The ground-state spin of Fe₈ as a sulfide-bridged singly bridged double cubane

Sites 1, 2, 3, 6, 7, 8 are Fe²⁺ (s = 2); sites 4, 5 are Fe³⁺ (s = 5/2). H = Σ J Sᵢ·Sⱼ over 13 bonds (model values, cm⁻¹):
J = 300 on 4–5
J = 200 on 1–4, 2–4, 3–4, 5–6, 5–7, 5–8
J = 50 on 1–2, 1–3, 2–3, 6–7, 6–8, 7–8
Without diagonalizing, which total spin from 0 to 17 has the least energy E(S)? M is the total Sᶻ.

Bounds, including those in the coupled state's steps, are rounded outwards (lower ones down, upper ones up). Differences and the percentage come from the printed bounds.

Lieb–Mattis fails on the loop 1–2–3–1, with its 3 antiferromagnetic bonds. A best collinear state turns 4, 6, 7, 8 down and frustrates 1–2, 1–3, 2–3, 6–7, 6–8, 7–8, for an energy −9075 + 2×1200 = −6675 and |M| = 0.

S(A) sums the spins on the sites A, and a ⊗ b → c gives the sizes of two spins and of their sum. In a coupled state Sᵢ acts as gᵢS(A) (projection theorem), with g = 1 at first. Joining A to B adds the energy K times the product S(A)·S(B), where K = Σ J gᵢgⱼ over the bonds between them:
  Align S(1,2,3,5) to 17/2: g = 4/17 for s = 2 and 5/17 for s = 5/2, inner bonds 3×50×4 = 600.
  Align S(4,6,7,8) to 17/2: g = 4/17 for s = 2 and 5/17 for s = 5/2, inner bonds 3×50×4 = 600.
  S(1,2,3,5) with S(4,6,7,8), 17/2 ⊗ 17/2 → 0: product (0 − 80.75 − 80.75)/2 = −80.75, K = 6×200×(4/17)×(5/17) + 300×(5/17)×(5/17) = 31500/289, energy < −8801.4.
So min E ≤ 2×600 − 8801.4 = −7601.4, with S = 0. A matrix-product state certifies E(0) ≤ −7612.9. Any sector with a lower bound above that is out.

Split H − 225M into solvable pieces, whose minima add up to a lower bound. M′ is a piece's own M:
  150 S₄·S(1,2,3,5) is least at 5/2 ⊗ 17/2 → 6: 150×(−23.75) = −3562.5; likewise S₅·S(4,6,7,8)
  25 S(1,2,3,4)² − 225M′ is least at spin 7/2: 25×15.75 − 225×(7/2) = −393.75; likewise S(5,6,7,8)²
Bonds in several pieces get their full J: 150 + 50 = 200 on 1–4; 2×150 = 300 on 4–5 (and bonds equivalent by symmetry). The pieces' fields total 225 on every site. Subtract the squares' s(s+1) terms, 1337.5. The sum is −2×3562.5 − 2×393.75 − 1337.5 = −9250, so at M = S, E(S) ≥ −9250 + 225S. That reaches −7612.9 at S ≈ 7.28, and excludes S ≥ 8.

A moment bound minimizes ⟨H⟩ requiring only ⟨O†O⟩ ≥ 0 for spin polynomials O of a given degree (at degree 3, scalars and vectors on connected sites), and that S² acts as S(S+1) in the moments used. Optimality adds two facts about a sector's lowest state: ⟨[H, Sᵢ·Sⱼ×Sₖ]⟩ = 0, and ⟨[O, [H, O]]⟩ ≥ 0 for O = Σ c Sᵢ·Sⱼ. Certified bounds on E(S) (costs are for S = 0), with a dash where one wasn't run:
S | multiplets | degree 1 (5 moments, <0.1 s) ≥ | degree 2 (37, <0.1 s) ≥ | + optimality (37, <0.1 s) ≥ | + degree 3 (111, 0.2 s) ≥ | trial ≤
0 | 1325 | −9519.9 | −7613.2 | −7613.2 | −7613.0 | −7612.9
1 | 3785 | −9488.7 | −7584.7 | −7584.6 | −7583.5 | −7583.4
2 | 5720 | −9425.5 | −7526.9 | – | – | –
3 | 6910 | −9328.5 | −7437.7 | – | – | –
4 | 7285 | −9195.1 | −7313.7 | – | – | –
5 | 6925 | −9021.0 | −7149.6 | – | – | –
6 | 6025 | −8799.9 | −6936.9 | – | – | –
7 | 4831 | −8522.6 | −6658.5 | – | – | –
The spins not listed are already excluded.

Degree 1 removes none; degree 2 removes S = 1 to 7. E(0) is enclosed to 0.1 cm⁻¹ (0.0013% of 7612.9). So the ground state has S = 0, as the collinear state suggests. The lowest level of another spin lies between −7583.5 + 7612.9 = 29.4 and −7583.4 + 7613 = 29.6 cm⁻¹ higher.

Uncertified, symmetrized ⟨Sᵢ·Sⱼ⟩ at S = 0 in the last relaxation (trial state in brackets), for one bond of each symmetry class: 4.00 (4.00) on 1–2, −5.66 (−5.66) on 1–4, −6.74 (−6.74) on 4–5.